A wire network of eight cells at flux 1/12 per square

1 2 · ·
3 2 · ·
4 5 6 ·
5 5 7 8

Equal digits mark the unit squares of one cell, and thin wires follow the cells' outlines. With f = 1/12 flux quanta per square, bound the lowest eigenvalue λ of (−i d/ds − a)², where a is the vector potential along a wire and junctions are Kirchhoff. In a superconductor, λ sets the Little–Parks shift of Tc.

Bounds are rounded outwards (lower ones down, upper ones up). Percentages come from the printed bounds.

From the picture's lower left corner, the junctions are at A(1, 4), B(0, 3), C(1, 3), D(0, 2), E(1, 2), F(2, 2), G(0, 1), H(2, 1), I(3, 1), J(2, 0), K(3, 0). A ring of length P whose flux is δ from an integer costs at least (2πδ/P)². Share out each wire's kinetic energy among rings:

cells enclosed | wires | P | flux | level | share | share×level ≥
1 | AB AC BC | 4 | 1/12 | π²/576 | 1/4 | 0.0042
6 | FH FI HI | 4 | 1/12 | π²/576 | 1/4 | 0.0042
7 | HI HJ IK JK | 4 | 1/12 | π²/576 | 1/4 | 0.0042
8 | IK IK′ | 4 | 1/12 | π²/576 | 1/2 | 0.0085
1, 3 | AB AC BD CE DE | 6 | 1/6 | π²/324 | 1/4 | 0.0076
3, 4 | BC BD CE DG EG | 6 | 1/6 | π²/324 | 1/4 | 0.0076
1, 2, 3 | AB AF BD DE EF | 8 | 1/3 | π²/144 | 1/4 | 0.0171
1, 2, 5 | AB AF BC CE EG FH GJ HJ | 14 | 1/2 | π²/196 | 1/4 | 0.0125
2, 3, 4 | AC AF BC BD DG EF EG | 10 | 1/3 | π²/225 | 1/4 | 0.0109
2, 5, 6 | AC AF CE EG FI GJ HI HJ | 14 | 1/2 | π²/196 | 1/4 | 0.0125
6, 7, 8 | FH FI HJ IK′ JK | 8 | 1/4 | π²/256 | 1/4 | 0.0096
4, 5, 6, 7 | DE DG EF FI GJ IK JK | 10 | 1/2 | π²/100 | 1/4 | 0.0246
4, 5, 7, 8 | DE DG EF FH GJ HI IK′ JK | 12 | 1/2 | π²/144 | 1/4 | 0.0171

No wire's shares may exceed 1 in all, and each wire collects share×level from every ring through it. The phase θ is for later.

wire | cells beside it | ℓ | θ = 2πf∫x dy | share used | cost per probability
AB | 1 | 2 | 0 | 1 | 0.0042 + 0.0076 + 0.0171 + 0.0125 = 0.0414
AC | 1, 2 | 1 | −π/6 | 1 | 0.0042 + 0.0076 + 0.0109 + 0.0125 = 0.0352
AF | 2 | 3 | −2π/3 | 1 | 0.0171 + 0.0125 + 0.0109 + 0.0125 = 0.0530
BC | 1, 3 | 1 | 0 | 1 | 0.0042 + 0.0076 + 0.0125 + 0.0109 = 0.0352
BD | 3 | 1 | 0 | 1 | 0.0076 + 0.0076 + 0.0171 + 0.0109 = 0.0432
CE | 2, 3 | 1 | −π/6 | 1 | 0.0076 + 0.0076 + 0.0125 + 0.0125 = 0.0402
DE | 3, 4 | 1 | 0 | 1 | 0.0076 + 0.0171 + 0.0246 + 0.0171 = 0.0664
DG | 4 | 1 | 0 | 1 | 0.0076 + 0.0109 + 0.0246 + 0.0171 = 0.0602
EF | 2, 5 | 1 | 0 | 1 | 0.0171 + 0.0109 + 0.0246 + 0.0171 = 0.0697
EG | 4, 5 | 2 | −π/6 | 1 | 0.0076 + 0.0125 + 0.0109 + 0.0125 = 0.0435
FH | 5, 6 | 1 | −π/3 | 1 | 0.0042 + 0.0125 + 0.0096 + 0.0171 = 0.0434
FI | 6 | 2 | −π/2 | 1 | 0.0042 + 0.0125 + 0.0096 + 0.0246 = 0.0509
GJ | 5 | 3 | 0 | 1 | 0.0125 + 0.0125 + 0.0246 + 0.0171 = 0.0667
HI | 6, 7 | 1 | 0 | 1 | 0.0042 + 0.0042 + 0.0125 + 0.0171 = 0.0380
HJ | 5, 7 | 1 | −π/3 | 1 | 0.0042 + 0.0125 + 0.0125 + 0.0096 = 0.0388
IK | 7, 8 | 1 | −π/2 | 1 | 0.0042 + 0.0085 + 0.0246 = 0.0373
IK′ | 8 | 3 | −2π/3 | 1 | 0.0085 + 0.0096 + 0.0171 = 0.0352
JK | 7 | 1 | 0 | 1 | 0.0042 + 0.0096 + 0.0246 + 0.0171 = 0.0555

The cheapest wire bounds the whole, so λ ≥ 0.0352, set by AC, BC and IK′. From above, London's trial state has constant modulus. If its phase winds (0, 0, 0, 0, 0, 0, 0, 0) times around the cells, its loop currents 2πj obey Kirchhoff's equations, with lengths as resistances and winding − flux as the source:

4j₁ − j₂ − j₃ = −1/12
−j₁ + 6j₂ − j₃ − j₅ = −1/6
−j₁ − j₂ + 4j₃ − j₄ = −1/12
−j₃ + 4j₄ − 2j₅ = −1/12
−j₂ − 2j₄ + 8j₅ − j₆ − j₇ = −1/4
−j₅ + 4j₆ − j₇ = −1/12
−j₅ − j₆ + 4j₇ − j₈ = −1/12
−j₇ + 4j₈ = −1/12

Thus j ≈ (−0.052552, −0.059649, −0.067225, −0.073366, −0.071452, −0.054005, −0.061233, −0.036142), and Σj×(right side) ≈ 0.056515. Times 4π², over the total length 27, this gives λ ≤ 0.08264. The windings (0, 0, 0, 0, 1, 0, 0, 0) give the next-lowest value, 0.1186.

Solving on each wire gives an exact count. The levels below k² number Σ⌊kℓ/π⌋ plus the negative pivots of the Hermitian matrix with diagonal Σ cot kℓ and off-diagonals −Σexp(iθ)/sin kℓ.

Here every kℓ is below π, so only the pivots count.

k | pivots, A to K | count
0.2743 | 6.12, 8.14, 5.69, 8.18, 6.99, 6.77, 1.59, 7.74, 5.58, 5.13, 0.0025 | 0
0.2744 | 6.11, 8.14, 5.68, 8.18, 6.99, 6.76, 1.59, 7.74, 5.57, 5.13, −0.0019 | 1

The count gives 0.075240 ≤ λ ≤ 0.075296. The rings reach 47% of that upper bound, and London's exceeds it by 9.8%.

The three methods at this and other fields:

flux f | rings' bound, best shares | λ | London's bound | windings
1/16 | 0.0236 | 0.0447 to 0.0448 | 0.0465 | (0, 0, 0, 0, 0, 0, 0, 0)
1/12 | 0.0374 | 0.075240 to 0.075296 | 0.0827 | (0, 0, 0, 0, 0, 0, 0, 0)
1/8 | 0.0585 | 0.108 to 0.109 | 0.118 | (0, 0, 0, 0, 1, 0, 0, 0)
3/16 | 0.0798 | 0.157 to 0.158 | 0.194 | (0, 0, 0, 0, 1, 0, 0, 0)
1/4 | 0.0840 | 0.206 to 0.207 | 0.236 | (0, 1, 0, 0, 1, 0, 0, 0)
3/8 | 0.0851 | 0.264 to 0.265 | 0.396 | (0, 1, 1, 0, 1, 0, 1, 0)
1/2 | 0.108 | 0.283 to 0.284 | 0.433 | (0, 1, 1, 0, 2, 0, 1, 0)